Ground-state phase diagram of the hard-core lattice gas on the tetragonal lattice of chains

The infinite tetragonal lattice of chains consists of the integer points (x, y, z), with metric R² = 3x² + 3y² + z². Each site has an occupation n = 0 or 1, and H = Σ V nᵢnⱼ − Σ μ nᵢ, counting each pair once, with couplings labelled by symmetry class. No two particles may form a pair of class 1.

class | R² | example | pairs per site
1 | 1 | (0,0,0) to (0,0,1) | 1
2 | 3 | (0,0,0) to (1,0,0) | 2
3 | 4 | (0,0,0) to (1,0,1), Δz = ±1 | 4
4 | 6 | (0,0,0) to (1,1,0) | 2

Bound the ground-state energy per site, E₀, for all real V₂, V₃, V₄ and μ.

With spatial averages θ = ⟨n⟩ and P = ⟨nᵢnⱼ⟩, the energy per site is E = −μθ + 2V₂P₂ + 4V₃P₃ + 2V₄P₄. An inequality that holds in every state of a small cluster can be averaged over all the cluster's symmetry images. That makes it a linear constraint on these moments in any configuration, periodic or not. Below, a, b, c, … are the values on a cluster's sites, in order, and brackets give the classes of their pairs.

On the pair a (0,0,0), b (1,1,0) [in class 4], L₁ = ⟨a(1−b)⟩ = θ − P₄ ≥ 0.
On the right triangle a (0,0,0), b (1,0,0), c (0,0,1) [ac excluded; ab in class 2; bc in 3], the integer N = a−b+c has ⟨N⟩ = θ and ⟨N²⟩ = 3θ − 2P₂ − 2P₃, so N(N−1) ≥ 0 gives L₂ = θ − P₂ − P₃ ≥ 0.
On (0,0,0), (1,0,0), (0,1,0) [ab, ac in 2; bc in 4], (b+c−a)(b+c−a−1) ≥ 0 gives L₃ = θ − 2P₂ + P₄ ≥ 0.
On (1,0,0), (0,1,0), (0,0,1) [ac, bc in 3; ab in 4], (a+b−c)(a+b−c−1) ≥ 0 gives L₄ = θ − 2P₃ + P₄ ≥ 0.
On the rectangle a (0,0,0), b (1,0,0), c (0,0,1), d (1,0,1) [ac, bd excluded; ab, cd in 2; ad, bc in 3], N = a+b+c+d has ⟨N⟩ = 4θ and ⟨N²⟩ = 4θ + 4P₂ + 4P₃, so (N−1)(N−2) ≥ 0 gives L₅ = 1 − 4θ + 2P₂ + 2P₃ ≥ 0.
On the tetrahedron a (0,0,0), b (1,1,0), c (1,0,1), d (0,1,1) [ac, ad, bc, bd in 3; ab, cd in 4], N = a+b+c+d has ⟨N⟩ = 4θ and ⟨N²⟩ = 4θ + 8P₃ + 4P₄, so (N−1)(N−2) ≥ 0 gives L₆ = 1 − 4θ + 4P₃ + 2P₄ ≥ 0.
On the square a (0,0,0), b (1,0,0), c (0,1,0), d (1,1,0) [ab, ac, bd, cd in 2; ad, bc in 4], N = a+b+c+d has ⟨N⟩ = 4θ and ⟨N²⟩ = 4θ + 8P₂ + 4P₄, so (N−1)(N−2) ≥ 0 gives L₇ = 1 − 4θ + 4P₂ + 2P₄ ≥ 0.

These, with the obvious P₂ ≥ 0, P₃ ≥ 0 and P₄ ≥ 0, enclose a polytope with 8 vertices. As E is linear, its least value at a vertex bounds E₀ from below.

vertex | k with Lₖ = 0 | θ | P₂ | P₃ | P₄ | E
I | 1, 2, 3, 4 | 0 | 0 | 0 | 0 | 0
II | 1, 2, 3, 5, 6 | 1/2 | 1/2 | 0 | 1/2 | (2V₂ + 2V₄ − μ)/2
III | 2, 3, 4, 5, 6, 7 | 1/2 | 1/4 | 1/4 | 0 | (V₂ + 2V₃ − μ)/2
IV | 1, 2, 4, 5, 7 | 1/2 | 0 | 1/2 | 1/2 | (4V₃ + 2V₄ − μ)/2
V | 3, 6 | 1/4 | 1/8 | 0 | 0 | (V₂ − μ)/4
VI | 4, 7 | 1/4 | 0 | 1/8 | 0 | (2V₃ − μ)/4
VII | 1, 5 | 1/4 | 0 | 0 | 1/4 | (2V₄ − μ)/4
VIII | 5, 6, 7 | 1/4 | 0 | 0 | 0 | −μ/4

Periodic structures realize these:
I: the empty lattice.
II: particles only where z ≡ 0 mod 2 (2-site cell, space group P4/mmm).
III: particles only where y + z ≡ 0 mod 2 (2-site cell, space group Cmmm).
IV: particles only where x + y + z ≡ 0 mod 2 (2-site cell, space group I4/mmm).
V: particles only where 2y + z ≡ 0 mod 4 (4-site cell, space group Cmmm).
VI: particles only at (0,0,0), with periods (1,0,1), (0,0,2), (0,2,0) (4-site cell, space group Cmmm).
VII: particles only where 2x + 2y + z ≡ 0 mod 4 (4-site cell, space group I4/mmm).
VIII: particles only at (0,0,0), with periods (0,0,2), (1,1,1), (1,−1,1) (4-site cell, space group I4/mmm).

As all 8 are realized, the bound is always exact. A realized vertex is a ground state wherever no adjacent vertex (in brackets) is lower, for example:
VI: μ ≥ 2V₃ (I), 2V₂ + 2V₃ ≥ μ (III), 6V₃ + 4V₄ ≥ μ (IV), V₃ ≤ 0 (VIII).
VII: μ ≥ 2V₄ (I), 4V₂ + 2V₄ ≥ μ (II), 8V₃ + 2V₄ ≥ μ (IV), V₄ ≤ 0 (VIII).
VIII: μ ≥ 0 (I), 4V₂ + 4V₄ ≥ μ (II), 2V₂ + 4V₃ ≥ μ (III), 8V₃ + 4V₄ ≥ μ (IV), V₂ ≥ 0 (V), V₃ ≥ 0 (VI), V₄ ≥ 0 (VII).

The last table starts from the box in which each moment has its own range, and admits the Lₖ by cluster size. It counts the region's vertices and those that a structure realizes. The searches whose results were kept took 0.02 s, with candidate clusters and inequalities already listed.

inequalities | vertices | realized | relative volume
none | 16 | 1 | 439
up to 2 sites | 12 | 1 | 219
up to 3 sites | 8 | 1 | 45.7
up to 4 sites | 8 | 8 | 1.00